Seven quantum particles joined as a network of 11 bonds: bounds from springs

Seven distinguishable particles of mass 1 move in the three-dimensional continuum at zero total momentum. They are bonded along 12, 13, 23, 24, 34, 35, 45, 46, 47, 56, 67, and H = Σpᵢ²/2mᵢ + Σ_bonds v(r), with ħ = 1. Bound the ground-state energy E for v = √r and v = r³.

Bounds are rounded outwards (lower ones down, upper ones up), and the constants in their formulas in the safe direction. Percentages come from the printed numbers.

If the kinetic energy is at least Σap², with each p conjugate to its bond, then E is at least the sum of the lowest levels e(a) of ap² + v. The naive split divides each particle's 1/2m equally among its bonds. Any springs kr²/2 on the bonds give a split that wastes nothing: if their ground state has ⟨r²⟩ = (3/2)D on a bond, then a = kD²/2 and p = Σₗ⟨rₗ·r⟩pₗ/⟨r²⟩ (optimized Hall–Post). In the tables D, a and e are rounded down in turn, and sums count each bond of a row. For k = 1 the normal modes' z = ω² solve (z − 4)(z⁵ − 18z⁴ + 121z³ − 374z² + 521z − 252) = 0, and are 1.01, 2.35, 3.34, 4, 5.15, 6.15, so Σω = ΣD ≈ 11.1.
bonds | naive a | D | a
12 | 1/4 + 1/6 = 5/12 | 1.097793 | 0.602574
13 | 1/4 + 1/8 = 3/8 | 1.073766 | 0.576486
23 | 1/6 + 1/8 = 7/24 | 0.962044 | 0.462764
24 | 1/6 + 1/10 = 4/15 | 0.994548 | 0.494562
34 | 1/8 + 1/10 = 9/40 | 0.907153 | 0.411463
35 | 1/8 + 1/6 = 7/24 | 1.011061 | 0.511122
45 | 1/10 + 1/6 = 4/15 | 0.933218 | 0.435447
46 | 1/10 + 1/6 = 4/15 | 0.942453 | 0.444108
47 | 1/10 + 1/4 = 7/20 | 1.055534 | 0.557076
56 | 1/6 + 1/6 = 1/3 | 1.039101 | 0.539865
67 | 1/6 + 1/4 = 5/12 | 1.099408 | 0.604348

For v = √r, scaling gives e(a) ≥ 1.83339 a^(1/5). The best springs obey k ∝ 1/D^(3/4), solved by iteration (0.06 s) and rounded.
bond | naive e | e at k = 1 | tuned k | D | a | e
12 | 1.538 | 1.65674 | 0.83 | 1.18867 | 0.58636 | 1.64773
13 | 1.506 | 1.64214 | 0.85 | 1.15564 | 0.56758 | 1.63704
23 | 1.432 | 1.57154 | 0.94 | 1.00470 | 0.47442 | 1.57938
24 | 1.407 | 1.59257 | 0.92 | 1.03402 | 0.49183 | 1.59080
34 | 1.360 | 1.53504 | 1 | 0.92916 | 0.43166 | 1.54982
35 | 1.432 | 1.60309 | 0.91 | 1.04985 | 0.50149 | 1.59700
45 | 1.407 | 1.55253 | 0.97 | 0.96156 | 0.44842 | 1.56167
46 | 1.407 | 1.55866 | 0.96 | 0.98139 | 0.46230 | 1.57122
47 | 1.486 | 1.63093 | 0.86 | 1.13100 | 0.55003 | 1.62679
56 | 1.471 | 1.62073 | 0.89 | 1.09007 | 0.52877 | 1.61401
67 | 1.538 | 1.65772 | 0.83 | 1.18897 | 0.58666 | 1.64790
Summing over bonds gives E ≥ 15.984 (naive), 17.62169 (k = 1) and 17.62336 (tuned k). Parabolas α + 0.222 kr²/2 that touch v lie above it, so envelope theory gives Σα + (3/2)Σω ≤ 11.188 + 15.831 × √0.222, and E ≤ 18.648. A Gaussian with variances sD has ⟨H⟩ ≤ 3.9577/s + 13.773 s^(1/4), so E ≤ 17.703 at s = 1.12. Write it as exp(−ρ²/4s). Any function of this hyperradius ρ sees at most −0.87949∇² + 6.7574 √ρ in 18 dimensions, the operator that reproduces those terms, so E ≤ 17.687.
Thus 17.62336 ≤ E ≤ 17.687. Relative to the best upper bound, the three splits fall short by 9.6%, 0.37% and 0.36%, and the envelope misses by 5.4%. Tuning the springs closes 3% of the gap left at k = 1.

For v = r³, scaling gives e(a) ≥ 3.45056 a^(3/5). The best springs obey k ∝ √D, solved by iteration (0.07 s) and rounded.
bond | naive e | e at k = 1 | tuned k | D | a | e
12 | 2.040 | 2.54621 | 1 | 1.104514 | 0.609975 | 2.56493
13 | 1.915 | 2.47949 | 0.99 | 1.083213 | 0.580808 | 2.49062
23 | 1.647 | 2.17322 | 0.94 | 0.984032 | 0.455109 | 2.15158
24 | 1.561 | 2.26163 | 0.96 | 1.017950 | 0.497386 | 2.26937
34 | 1.409 | 2.02529 | 0.92 | 0.934798 | 0.401969 | 1.99712
35 | 1.647 | 2.30677 | 0.97 | 1.033149 | 0.517687 | 2.32450
45 | 1.561 | 2.09532 | 0.93 | 0.959087 | 0.427729 | 2.07295
46 | 1.561 | 2.12022 | 0.93 | 0.965523 | 0.433489 | 2.08966
47 | 1.837 | 2.42906 | 0.98 | 1.068663 | 0.559599 | 2.43565
56 | 1.784 | 2.38374 | 0.98 | 1.057215 | 0.547674 | 2.40437
67 | 2.040 | 2.55071 | 1 | 1.107089 | 0.612823 | 2.57211
Summing over bonds gives E ≥ 19.002 (naive), 25.37166 (k = 1) and 25.37286 (tuned k). Parabolas α + 2.95 kr²/2 that touch v lie below it, so envelope theory gives Σα + (3/2)Σω ≥ −4.692 + 16.382 × √2.95, and E ≥ 23.445. A Gaussian with variances sD has ⟨H⟩ ≤ 4.0957/s + 73.342 s^(3/2), so E ≤ 25.458 at s = 0.268. Functions of its hyperradius see at most −0.91016∇² + 0.92256 ρ³ in 18 dimensions, so E ≤ 25.437.
Thus 25.37286 ≤ E ≤ 25.437. Relative to the best upper bound, the three splits fall short by 25%, 0.26% and 0.25%, and the envelope misses by 7.8%. Tuning the springs closes 2% of the gap left at k = 1.